Bounds on the strength of the ²A₁ → ²B₁ line of HOBe

HOBe is linear, in the order H–O–Be along z. It has O–H = 0.95 Å and O–Be = 1.40 Å. Ĥ is the Coulomb Hamiltonian of 9 electrons (4 more are frozen) in 9 orbitals: 3σ² 4σ² 1π⁴ 5σ¹ of Hartree–Fock (ROHF) in cc-pVDZ, and the 4 virtual combinations closest to the ANO-RCC-MB space. Its rounded integrals define a finite-basis problem, not the continuum one. Energies are in mEh, with totals counted from E(ROHF) = −90.102 Eh. The spin-averaged Fock levels are 3σ −1306 (75% on O), 4σ −722 (74% on O), 1π −501 (92% on O), 5σ −111 (99% on Be), 2π 196 (92% on Be), 6σ 401 (52% on Be) and 7σ 714 (45% on H). Percentages are uncertified weights of orbitals on atoms and, below, of vectors in excitations i → a of the ROHF determinant (only the largest are listed). The active orbitals are then relaxed to minimize the mean energy of the two states below (CASSCF), and keep their names.

ψ₀ is the lowest of 2308 ²A₁ states and ψ₁ the lowest of 2200 ²B₁ states (in C₂v), ω above it. In the full point group, either may be one component of a degenerate level. Bound T = |⟨ψ₁|Σx|ψ₀⟩|, with the sum over electrons, in bohr, and this component's oscillator strength f = ⅔ωT² (ω in Eh), given sharp floors under the next level of each symmetry. The trial pairs φ₀, φ₁ start from the determinant with ROHF's occupations and its best combination of single excitations (rank 0/1), and are improved by configuration interaction up to the given excitation ranks. Bounds are rounded outwards. Widths are taken from the printed bounds; other table entries, intermediate steps and diagnostics use unrounded values.

As an exception, the bounds on f come from the printed ones on T and ω. The sines s₀ and s₁ and the margin e are rounded up, and the percentage after “at least” down.

ψ₁ is 93% 5σ → 2π. The second levels, rounded down and proved by untimed Cholesky factorizations, are β = 229 for ²A₁ (93% 1π → 2π) and 173 for ²B₁ (84% 1π → 5σ). Filling the highest eigenvalues of x in these orbitals, 1.53, 0.72, 0, 0 and 0, with 9 electrons gives ‖Σx‖ ≤ 4.6.

A trial state with mean energy E and spread σ is within an angle tan θ ≤ σ/(β − E) of its target; call the resulting sines s₀ and s₁. Let t = |⟨φ₁|Σx|φ₀⟩|, and let Δ_j = √(‖Σx φ_j‖² − t²) be the size of whatever else the operator makes of φ_j. Splitting each ψ along and across its φ, Cauchy–Schwarz puts T within e = s₁Δ₀ + s₀Δ₁ + s₀s₁‖Σx‖ of t cos θ₀ cos θ₁.

At rank 4/5, tan θ₀ ≤ 25.58/(229 + 91.29) and tan θ₁ ≤ 15.23/(173 − 83.84), so s₀ = 0.0797 and s₁ = 0.169. There t = 1.323, Δ₀ = 0.779 (34% 1π → 5σ and 32% 1π → 6σ) and Δ₁ = 0.708 (35% 1π 5σ → 2π 6σ and 32% 1π → 2π). So e = 0.169×0.779 + 0.0797×0.708 + 0.0797×0.169×4.6 ≈ 0.250, and T lies between 0.9826×1.323 − e and 1.323 + e, in [1.05, 1.58]. Temple's corrections σ²/(β − E) are 2.04 and 2.60, which put ω in [172.5, 177.2] about E₁ − E₀ = 175.13.
trial pair | dimensions | ms | t | Δ₀ | Δ₁ | s₀ | s₁ | T | ω | f
rank 0/1 | 1/10 | 0.4 | 1.404 | 0.734 | 0.645 | no bound, as E > β | – | – | – | –
rank 2/3 | 139/534 | 19 | 1.337 | 0.769 | 0.699 | 0.397 | 0.828 | [0, 3.8] | [−12, 234] | ≤ 2.3
rank 3/4 | 571/1284 | 240 | 1.327 | 0.778 | 0.701 | 0.376 | 0.792 | [0, 3.6] | [28, 227] | [0, 2.0]
rank 4/5 | 1345/1914 | 1000 | 1.323 | 0.779 | 0.708 | 0.0797 | 0.169 | [1.05, 1.58] | [172.5, 177.2] | [0.12, 0.30]
rank 5/6 | 1989/2158 | 2100 | 1.323 | 0.779 | 0.708 | 0.0505 | 0.141 | [1.13, 1.51] | [173.3, 176.0] | [0.14, 0.27]
rank 6/7 | 2251/2198 | 2700 | 1.323 | 0.779 | 0.708 | 0.0113 | 0.00801 | [1.308, 1.338] | [175.185, 175.232] | [0.1998, 0.2092]

At rank 6/7, 55% of e comes from the lower state's angle alone; the upper state is 89 below its β, and the lower one 320. T's interval, of first order in the errors, is 2.3% of its middle wide, while ω's, of second order, is 0.027%. This space has no diffuse or outer correlating orbitals, so the real line can lie far from the model's. The starting pair gives f = 0.228, at least 8.9% too high.